Ground state of a quantum tree with six Dirichlet ends

The wires are AB, BC, BD, BE, DF, FG, GH, HI, HJ, JK, KL, KM, CO, CO, DO, FO, GO, JO of length 1. On each, the Hamiltonian is −d²/dx². At an end marked O, ψ = 0. At the vertices A to M, ψ is continuous and its outgoing slopes add up to zero. Bound the lowest level λ₁.

Bounds are rounded outwards (lower ones down, upper ones up), and the tabulated energies are rounded up. Gaps come from the printed bounds.

The total length is 18, and cutting AB, BE, HI, JK, KL or KM would isolate a part from O, so rearrangement onto an interval with one free end gives λ₁ ≥ π²/1296 ≥ 0.00761.

The torsion function w solves −w″ = 1. Its vertex values, named after the vertices, obey Σ(own − neighbour's)/ℓ = Σℓ/2, summed over a vertex's wires, of lengths ℓ:

2A − 2B = 1
−A + 4B − C − D − E = 2
−2B + 6C = 3
−2B + 6D − 2F = 3
−2B + 2E = 1
−2D + 6F − 2G = 3
−2F + 6G − 2H = 3
−2G + 6H − 2I − 2J = 3
−2H + 2I = 1
−2H + 6J − 2K = 3
−2J + 6K − 2L − 2M = 3
−2K + 2L = 1
−2K + 2M = 1

So (A, B, C, D, E, F, G, H, I, J, K, L, M) = (1468, 1287, 610, 878, 1468, 804, 991, 1626, 1807, 1537, 2442, 2623, 2623)/362.

wire | ℓ | w, with x from the first end | maximum | ∫w | ∫w²
AB | 1 | 734/181 − x²/2 | 4.055 at A | 3.8886 | 15.143
BC | 1 | 1287/362 − 248x/181 − x²/2 | 3.555 at B | 2.7035 | 7.602
BD | 1 | 1287/362 − 114x/181 − x²/2 | 3.555 at B | 3.0737 | 9.555
BE | 1 | 1287/362 + x − x²/2 | 4.055 at E | 3.8886 | 15.143
DF | 1 | 439/181 + 107x/362 − x²/2 | 2.469 at x = 107/362 | 2.4065 | 5.796
FG | 1 | 402/181 + 184x/181 − x²/2 | 2.738 at G | 2.5626 | 6.591
GH | 1 | 991/362 + 408x/181 − x²/2 | 4.492 at H | 3.6980 | 13.933
HI | 1 | 813/181 + x − x²/2 | 4.992 at I | 4.8250 | 23.303
HJ | 1 | 813/181 + 46x/181 − x²/2 | 4.524 at x = 46/181 | 4.4521 | 19.828
JK | 1 | 1537/362 + 3x − x²/2 | 6.746 at K | 5.5792 | 31.650
KL | 1 | 1221/181 + x − x²/2 | 7.246 at L | 7.0792 | 50.137
KM | 1 | 1221/181 + x − x²/2 | 7.246 at M | 7.0792 | 50.137
CO | 1 | 305/181 − 429x/362 − x²/2 | 1.685 at C | 0.9259 | 1.095
CO | 1 | 305/181 − 429x/362 − x²/2 | 1.685 at C | 0.9259 | 1.095
DO | 1 | 439/181 − 697x/362 − x²/2 | 2.425 at D | 1.2960 | 2.171
FO | 1 | 402/181 − 623x/362 − x²/2 | 2.221 at F | 1.1938 | 1.838
GO | 1 | 991/362 − 405x/181 − x²/2 | 2.738 at G | 1.4521 | 2.735
JO | 1 | 1537/362 − 678x/181 − x²/2 | 4.246 at J | 2.2063 | 6.371

For a positive function, the least value of −w″/w is a lower bound (Barta), so λ₁ ≥ 1/max w ≥ 0.1380. As a trial state, w gives λ₁ ≤ ∫w/∫w² ≈ 59.236/264.12, at most 0.2243.

Grounding one more vertex (ψ = 0 there) gives a lowest level of at most λ₂. The new torsion function peaks at 7.208 for A, 337/47 for B, 7.224 for C, 64/9 for D, 7.208 for E, 97/14 for F, 19/3 for G, 5 for H, 6.067 for I, 3.958 for J, 3.990 for K, 4.011 for L and 4.011 for M. With J grounded it has A = 1037/262, B = 453/131, C = 433/262, D = 593/262, E = 1037/262, F = 240/131, G = 227/131, H = 489/262, I = 310/131, K = 5/2, L = 3, M = 3 and peaks at A and at E, so Barta gives λ₂ ≥ 0.252.

With more digits, the energy of w is 59.2362/264.124 ≈ 0.22427, and its variance is 18/264.124 − 0.22427² ≈ 0.01785. Temple's bound is 0.22427 − 0.01785/(0.252 − 0.22427), which leaves nothing. Each further step solves −v″ = w and replaces w by v. The table gives its energy and variance, and Temple's bound both with λ₂ ≥ 0.252 and with λ₂ ≥ 0.35, which an exact count of levels proves.

step | upper | variance | lower, with 0.252 | with 0.35 | smaller gap/upper | time so far
1 | 0.2243 | 0.01785 | no bound | 0.0822 | 63% | <1 ms
2 | 0.1948 | 0.00191 | 0.1614 | 0.1824 | 6.4% | 5 ms
3 | 0.18673 | 0.000517 | 0.1788 | 0.1835 | 1.7% | 8 ms
4 | 0.18450 | 0.0001415 | 0.18240 | 0.18364 | 0.47% | 10 ms

With the bound on λ₂ at 1.90 times the last energy, this converges slowly. On a wire of length ℓ, a solution of energy k² is fixed by its end values, which allows an exact count. The number of levels below k² is Σ⌊kℓ/π⌋ plus the number of negative Gaussian pivots of the vertex matrix with diagonal Σ cot kℓ and off-diagonals −1/sin kℓ.

Here every kℓ is below π, so only the pivots count.

k | pivots, A to M | count
0.4285 | 2.19, 6.11, 5.62, 5.46, 0.857, 5.23, 5.46, 5.51, 1.14, 4.54, 5.29, 1.09, 0.00029 | 0
0.4286 | 2.19, 6.11, 5.62, 5.46, 0.856, 5.23, 5.46, 5.50, 1.14, 4.54, 5.29, 1.09, −0.00031 | 1

The count alone gives 0.183612 ≤ λ₁ ≤ 0.183698. The iteration's best lower bound is sharper, so in all 0.18364 ≤ λ₁ ≤ 0.183698.